Density-matrix bounds for HPP⁺ as P1–P2–H bends, (8e, 8o)

The model geometry is linear, with these bond lengths in Å: P1–P2 1.87; P2–H 1.42. From there the angle P1–P2–H is set to θ = 90°, 105°, 120°, 135°, 150°, 165° and 180°. At each point H is the Coulomb Hamiltonian of 8 electrons in the 8 natural orbitals of a ¹A′ CASSCF/cc-pVDZ solution, with 11 inner orbitals (9 a′, 2 a″) kept full. This finite model is defined by its integrals in double precision, and its lower bounds say nothing about the continuum.

Orbitals at 165° (Cs labels; main atomic weights):
1 (a′): σ(P1–P2, P2–H); P2 3s 53%, H 1s 19%
2 (a′): σ(P1–P2, P2–H); P2 3p 42%, P1 3p 33%
3 (a″): π(P1–P2); P2 3p 54%, P1 3p 44%
4 (a′): in-plane π(P1–P2); P2 3p 53%, P1 3p 41%
5 (a′): in-plane π*(P1–P2); P1 3p 53%, P2 3p 39%
6 (a″): π*(P1–P2); P1 3p 53%, P2 3p 45%
7 (a′): σ*(P1–P2, P2–H); P2 3s 28%, P1 3p 28%, H 1s 28%
8 (a′): σ*(P1–P2, P2–H); P2 3p 41%, H 1s 26%

E(θ) is H's lowest singlet eigenvalue, in millihartree (mEh) from −681.695 hartree. The correlation energy will mean its depth below the restricted Hartree–Fock solution of H that is reached from Φ, the closed-shell determinant of these orbitals with most weight in that state. How do the lower bounds hold up along this path, and do MP2 or coupled cluster fall below them?

Energy bounds are rounded outwards (lower ones down, upper ones up), and MP2, CCSD and CCSD(T) energies towards E. The bounds' gaps, and the percentages that follow, come from the printed numbers.

⟨H⟩ is linear in the one- and two-electron density matrices (the moments), so its minimum under conditions that every state obeys is a lower bound, here certified in interval arithmetic. The minimizing moments are called the optimum. With annihilators a, occupations n = a†a and their total N, ⟨B†B⟩ ≥ 0 for any linear combination B of monomials aa (D), a†a† (Q) or a†a (G). For aaa (T1) or a†aa (T2), the three-electron terms cancel in ⟨B†B + BB†⟩ ≥ 0. The moments are spin-invariant, and obey the sum rules ⟨X(N − 8)⟩ = ⟨XS_z⟩ = 0 for X = 1 or a†a.

Full CI gives the trial state Ψ (¹A′), which is numerically exact, so the gaps below are the lower bounds' own slack.
θ | natural occupations | weight of Φ | correlation energy | E ≤
90° | 1.99 1.96 1.93 1.92 0.08 0.07 0.03 0.02 | 0.90 | 96.3 | −101.792
105° | 1.99 1.96 1.91 1.91 0.10 0.09 0.02 0.02 | 0.89 | 102 | −104.973
120° | 1.98 1.96 1.91 1.89 0.11 0.09 0.03 0.02 | 0.88 | 108 | −109.301
135° | 1.98 1.96 1.91 1.89 0.11 0.09 0.03 0.02 | 0.88 | 112 | −112.442
150° | 1.98 1.96 1.91 1.89 0.11 0.10 0.04 0.02 | 0.88 | 114 | −114.001
165° | 1.97 1.96 1.90 1.90 0.10 0.10 0.05 0.01 | 0.88 | 114 | −114.442
180° | 1.97 1.96 1.90 1.90 0.10 0.10 0.05 0.01 | 0.88 | 114 | −114.472

Lower bounds, with each gap as a share of the correlation energy:
θ | DQ | DQG | DQG+T1 | DQG+T1+T2
90° | −580 (497%) | −125.9 (25%) | −109.89 (8.4%) | −102.692 (0.93%)
105° | −595 (480%) | −127.9 (22%) | −113.17 (8.0%) | −106.008 (1.0%)
120° | −613 (466%) | −130.9 (20%) | −117.34 (7.4%) | −110.413 (1.0%)
135° | −633 (465%) | −132.23 (18%) | −120.14 (6.9%) | −113.588 (1.0%)
150° | −653 (473%) | −131.85 (16%) | −121.23 (6.3%) | −115.158 (1.0%)
165° | −670 (487%) | −130.64 (14%) | −121.22 (5.9%) | −115.601 (1.0%)
180° | −677 (493%) | −130.02 (14%) | −121.07 (5.8%) | −115.633 (1.0%)
mean seconds | 0.5 | 0.8 | 1.7 | 11

Next is the DQG optimum, uncertified. An eigenvalue is the least value of a condition's mean square over B with coefficients of norm 1 (– if above −10⁻⁵).
θ | DQG gap | largest difference from Ψ's occupations | T1 eigenvalue | T2 eigenvalue | gap closed by T1
90° | 24.108 | 0.026 | −0.019 | −0.028 | 66%
105° | 22.927 | 0.027 | −0.017 | −0.025 | 64%
120° | 21.599 | 0.030 | −0.017 | −0.023 | 63%
135° | 19.788 | 0.029 | −0.016 | −0.021 | 61%
150° | 17.849 | 0.025 | −0.015 | −0.019 | 59%
165° | 16.198 | 0.019 | −0.013 | −0.016 | 58%
180° | 15.548 | 0.015 | −0.012 | −0.016 | 58%

At 90°, where the DQG gap is largest in mEh, Ψ has the leading weights |22220000⟩ 0.901, |22202000⟩ 0.022, |22111100⟩ 0.015 (digits are occupations of that point's natural orbitals, in order). The DQG optimum violates T1, for example on orbitals 3 [in-plane π(P1–P2)], 4 [π(P1–P2)] and 5 [π*(P1–P2)]. Take B₁ = a₅↑a₄↑a₃↓ and B₂ = a₅↓a₄↑a₃↑ (braces are anticommutators).
rounded mean of | Ψ | DQG
{B₁†, B₁} = n₃↓n₄↑n₅↑ + (1−n₃↓)(1−n₄↑)(1−n₅↑) = 1 − n₃↓ − n₄↑ − n₅↑ + n₃↓n₄↑ + n₃↓n₅↑ + n₄↑n₅↑ | 0.0051 | 0.0040
{B₂†, B₂} = n₃↑n₄↑n₅↓ + (1−n₃↑)(1−n₄↑)(1−n₅↓) | 0.0087 | 0.0029
{B₁†, B₂} = [n₄↑ + (1−n₄↑)]a†₃↓a†₅↑a₅↓a₃↑ = a†₃↓a†₅↑a₅↓a₃↑ | 0.0024 | 0.0073
In the last column the cross term's size exceeds the Cauchy–Schwarz limit √(0.0040×0.0029) = 0.0034. For B = B₁ − B₂, ⟨B†B + BB†⟩ = 0.0040 + 0.0029 − 2×0.0073 = −0.0077, against 0.0090 in Ψ. Alone, this 2×2 block gains next to nothing.

That optimum also violates T2, for example on orbitals 1 [σ(P1–P2)], 3 [in-plane π(P1–P2)], 4 [π(P1–P2)], 5 [π*(P1–P2)] and 6 [nonbonding]. Take B₁ = a†₅↓a₆↑a₄↑, B₂ = a†₄↓a₄↑a₃↑ and B₃ = a†₁↓a₃↑a₁↑, with {B₁†, B₃} = 0.
rounded mean of | Ψ | DQG
{B₁†, B₁} = n₄↑(1−n₅↓)n₆↑ + (1−n₄↑)n₅↓(1−n₆↑) = n₅↓ − n₄↑n₅↓ + n₄↑n₆↑ − n₅↓n₆↑ | 0.0491 | 0.0484
{B₂†, B₂} = n₃↑n₄↑(1−n₄↓) + (1−n₃↑)(1−n₄↑)n₄↓ | 0.0085 | 0.0051
{B₃†, B₃} = n₁↑(1−n₁↓)n₃↑ + (1−n₁↑)n₁↓(1−n₃↑) | 0.0037 | 0.0045
{B₁†, B₂} = −[n₄↑ + (1−n₄↑)]a†₄↓a†₆↑a₅↓a₃↑ = −a†₄↓a†₆↑a₅↓a₃↑ | 0.0133 | 0.0148
{B₂†, B₃} = −[n₃↑ + (1−n₃↑)]a†₁↓a†₄↑a₄↓a₁↑ = −a†₁↓a†₄↑a₄↓a₁↑ | 0.0018 | 0.0048
For B = B₁ − 3B₂ + 2B₃, the last column gives ⟨B†B + BB†⟩ = 0.0484 + 9×0.0051 + 4×0.0045 − 6×0.0148 − 12×0.0048 = −0.0341, against 0.0390 in Ψ. Alone, this 3×3 block gains next to nothing.

At 165°, Ψ has the leading weights |22220000⟩ 0.878, |22202000⟩ 0.026, |22020200⟩ 0.023. The DQG optimum violates T2, for example on orbitals 1 [σ(P1–P2, P2–H)], 3 [π(P1–P2)] and 4 [in-plane π(P1–P2)]. Take B₁ = a†₃↓a₄↑a₁↑, B₂ = a†₁↓a₄↑a₃↑ and B₃ = a†₁↓a₃↑a₁↑.
rounded mean of | Ψ | DQG
{B₁†, B₁} = n₁↑(1−n₃↓)n₄↑ + (1−n₁↑)n₃↓(1−n₄↑) = n₃↓ − n₁↑n₃↓ + n₁↑n₄↑ − n₃↓n₄↑ | 0.0307 | 0.0334
{B₂†, B₂} = (1−n₁↓)n₃↑n₄↑ + n₁↓(1−n₃↑)(1−n₄↑) | 0.0115 | 0.0049
{B₃†, B₃} = n₁↑(1−n₁↓)n₃↑ + (1−n₁↑)n₁↓(1−n₃↑) | 0.0052 | −0.0003
{B₁†, B₂} = −[n₄↑ + (1−n₄↑)]a†₁↑a†₁↓a₃↓a₃↑ = −a†₁↑a†₁↓a₃↓a₃↑ | −0.0058 | −0.0124
{B₁†, B₃} = [n₁↑ + (1−n₁↑)]a†₁↓a†₄↑a₃↓a₃↑ = a†₁↓a†₄↑a₃↓a₃↑ | −0.0012 | −0.0041
{B₂†, B₃} = −[(1−n₁↓)n₃↑ − n₁↓(1−n₃↑)]a†₄↑a₁↑ = (n₁↓ − n₃↑)a†₄↑a₁↑ | −0.0004 | −0.0021
The last column's −0.0003 for B₃ is already impossible, and the cross terms make it worse. For B = B₁ + 2B₂ + 2B₃, ⟨B†B + BB†⟩ = 0.0334 + 4×0.0049 − 4×0.0003 − 4×0.0124 − 4×0.0041 − 8×0.0021 = −0.0310, against 0.0663 in Ψ. Alone, this 3×3 block gives E ≥ −130.54, closing 0.6% of the gap.

That optimum also violates T1, for example on orbitals 1 [σ(P1–P2, P2–H)], 4 [in-plane π(P1–P2)], 5 [in-plane π*(P1–P2)] and 6 [π*(P1–P2)]. Take B₁ = a₆↑a₅↑a₄↓ and B₂ = a₆↑a₅↑a₁↓.
rounded mean of | Ψ | DQG
{B₁†, B₁} = n₄↓n₅↑n₆↑ + (1−n₄↓)(1−n₅↑)(1−n₆↑) = 1 − n₄↓ − n₅↑ − n₆↑ + n₄↓n₅↑ + n₄↓n₆↑ + n₅↑n₆↑ | 0.0089 | 0.0050
{B₂†, B₂} = n₁↓n₅↑n₆↑ + (1−n₁↓)(1−n₅↑)(1−n₆↑) | 0.0123 | 0.0004
{B₁†, B₂} = [n₅↑n₆↑ − (1−n₅↑)(1−n₆↑)]a†₄↓a₁↓ = −(1 − n₅↑ − n₆↑)a†₄↓a₁↓ | −0.0026 | −0.0056
In the last column the cross term's size exceeds the Cauchy–Schwarz limit √(0.0050×0.0004) = 0.0014. For B = B₁ + B₂, ⟨B†B + BB†⟩ = 0.0050 + 0.0004 − 2×0.0056 = −0.0058, against 0.0160 in Ψ. Alone, this 2×2 block gives E ≥ −130.58, closing 0.4% of the gap.

At 180°, Ψ has the leading weights |22220000⟩ 0.879, |22022000⟩ 0.023, |22200200⟩ 0.023. The DQG optimum violates T1, for example on orbitals 2 [σ(P1–P2, P2–H)] and 7, 8 [σ*(P1–P2, P2–H)]. For B = a₈↑a₇↑a₂↑, {B†, B} = n₂↑n₇↑n₈↑ + (1−n₂↑)(1−n₇↑)(1−n₈↑) = 1 − n₂↑ − n₇↑ − n₈↑ + n₂↑n₇↑ + n₂↑n₈↑ + n₇↑n₈↑ has the mean 0.001 in Ψ, but −0.003 in that optimum. Alone, this inequality, the better of two tried, gives E ≥ −129.66, closing 2.3% of the gap.

MP2, CCSD (iterated from the CISD amplitudes) and CCSD(T) are floating-point values for the same H, on the restricted Hartree–Fock solution that Φ relaxes to.
θ | HOMO–LUMO gap (hartree) | MP2 | CCSD | CCSD(T)
90° | 0.45 | −80.8 | −99.0 | −100.91
105° | 0.42 | −82.3 | −101.9 | −103.96
120° | 0.41 | −87.4 | −106.2 | −108.15
135° | 0.41 | −92.7 | −109.7 | −111.10
150° | 0.43 | −96.3 | −111.5 | −112.49
165° | 0.45 | −97.9 | −112.1 | −112.84
180° | 0.47 | −98.3 | −112.2 | −112.85
All the values shown lie above the upper bounds, and so above E.

One point's lower bound and another's upper bound enclose E(90°) − E(180°), which the trial energies put at 12.68.
conditions | at least | at most | width over that
DQG | −125.9 − (−114.472) = −11.428 | −101.792 − (−130.02) = 28.228 | 313%
DQG+T1 | −109.89 − (−114.472) = 4.582 | −101.792 − (−121.07) = 19.278 | 116%
DQG+T1+T2 | −102.692 − (−114.472) = 11.78 | −101.792 − (−115.633) = 13.841 | 16%
Even the last rung cannot show that 180° is lower than 150° or 165°.